Enclosing the natural occupation numbers of GaI

GaI has a bond of 2.62 Å, with z pointing from Ga to I. Ĥ is the Coulomb Hamiltonian of 10 electrons (46 more are frozen) in 8 orbitals: 10σ² 11σ² 6π⁴ 12σ² of Hartree–Fock (RHF) in def2-TZVP (whose core potential replaces a further 28 electrons, not counted in the labels), and the span of their 3 most occupied MP2 natural virtuals. Its rounded integrals define a finite-basis problem, not the continuum one. Energies are in mEh, with totals counted from E(RHF) = −2219.981 Eh. The Fock levels are 10σ −863, 11σ −494, 6π −361, 12σ −329, 7π 211 and 13σ 266. Percentages are uncertified weights of vectors in excitations i → a of the RHF determinant (only the largest are listed).

ψ is the lowest of 328 ¹A₁ states (in C₂v), and n₁ ≥ … ≥ n₈ are the eigenvalues of its spin-summed one-electron density matrix. Given sharp floors L under its energy and β under the next level, bound them from the energies E and occupations of trial states φ: configuration interaction truncated by excitation rank. Bounds are rounded outwards. Widths are taken from the printed bounds; other table entries, intermediate steps and diagnostics use unrounded values.

As an exception, sums of occupations come from their rounded bounds. The margin (±) from Weyl's inequality is rounded up.

The second ¹A₁ level (96% 6π → 7π), rounded down, is β = 286. A verified Cholesky factorization of Ĥ − β plus a rank-one term proves that only ψ lies below it (this step needs the whole matrix, and is not timed below). A converged Temple bound gives L ≈ −36.925. By Eckart, the angle between φ and ψ has sin²θ ≤ (E − L)/(β − L). Half of any orbital's occupation is a probability, sin²α, and no measurement separates two states by more than their angle, so α moves by at most θ. By min–max this holds for each n_k.

CISD lies 1.5901 above L, so θ ≤ arcsin √(1.5901/322.925) ≈ 0.07023. Its n₆ = 0.0248 has α = 0.1117, so ψ's lies between 2 sin²(0.1117 − θ) and 2 sin²(0.1117 + θ), in [0.003, 0.066]. Its n₅ = 1.9729 has α = 1.4541, so ψ's lies between 2 sin²(1.4541 − θ) and 2 sin²(1.4541 + θ), in [1.930, 1.996]. Weyl's inequality with the trace distance gives only n₆ = 0.0248 ± 0.141, which does not even prove it positive. The last column divides by the uncertified true n₆ = 0.0279.
φ | dimension | ms to find φ | E − L | θ ≤ | true θ (uncertified) | n₅ of φ | of ψ | n₆ of φ | of ψ | width/n₆
RHF | 1 | <0.1 | 36.9 | 0.345 | 0.19 | 2 | [1.771, 2] | 0 | [0, 0.229] | 8.2
CISD | 44 | 0.2 | 1.59 | 0.0703 | 0.031 | 1.9729 | [1.930, 1.996] | 0.0248 | [0.003, 0.066] | 2.3
CISDT | 127 | 0.6 | 0.872 | 0.0520 | 0.022 | 1.9716 | [1.941, 1.991] | 0.0261 | [0.007, 0.055] | 1.7
CISDTQ | 251 | 2 | 0.0442 | 0.0118 | 0.0043 | 1.9700 | [1.964, 1.976] | 0.0277 | [0.022, 0.034] | 0.43
CISDTQ5 | 309 | 3 | 0.00251 | 0.00279 | 0.00097 | 1.9699 | [1.9685, 1.9713] | 0.0278 | [0.0265, 0.0292] | 0.097

With CISDTQ5's θ ≤ 0.00279:
occupation | φ's natural orbital | in φ | α | in ψ
n₁ | 98% 10σ | 1.9992 | 1.5509 | [1.99896, 1.99942]
n₂ | 49% 11σ | 1.9929 | 1.5112 | [1.9922, 1.9936]
n₃, n₄ | 100% 6π | 1.9839 | 1.4810 | [1.9828, 1.9849]
n₅ | 50% 11σ | 1.9699 | 1.4478 | [1.9685, 1.9713]
n₆ | 100% 13σ | 0.0278 | 0.1183 | [0.0265, 0.0292]
n₇, n₈ | 100% 7π | 0.0212 | 0.1031 | [0.0200, 0.0224]

The weak occupations, from n₆ on, add up to [0.0665, 0.0740], while 10 less the others gives [0.0658, 0.0748]. Between 0.02 and 1.98, a common rule for choosing active orbitals, lie n₅ to n₆, and n₇ and n₈ remain undecided. Lowering L by 0.1 would widen n₆ to [0.020, 0.037], by 1 to [0.007, 0.060] and by 10 to [0, 0.167].

Varying Ga–I, with new orbitals, CISDTQ5 gives:
Ga–I | E − L | β − L | θ ≤ | n₅ of φ | of ψ | n₆ of φ | of ψ
2.30 Å | 0.00331 | 324 | 0.00320 | 1.9744 (11σ) | [1.9729, 1.9759] | 0.0232 (13σ) | [0.0218, 0.0247]
2.62 Å | 0.00251 | 323 | 0.00279 | 1.9699 (11σ) | [1.9685, 1.9713] | 0.0278 (13σ) | [0.0265, 0.0292]
3.10 Å | 0.00194 | 309 | 0.00251 | 1.9645 (12σ) | [1.9631, 1.9658] | 0.0335 (13σ) | [0.0322, 0.0348]
3.50 Å | 0.00206 | 274 | 0.00275 | 1.9618 (12σ) | [1.9602, 1.9633] | 0.0360 (13σ) | [0.0345, 0.0375]
4.20 Å | 0.00225 | 225 | 0.00317 | 1.9619 (12σ) | [1.9601, 1.9637] | 0.0356 (13σ) | [0.0339, 0.0373]

So n₆ rises at each step up to 3.10 Å.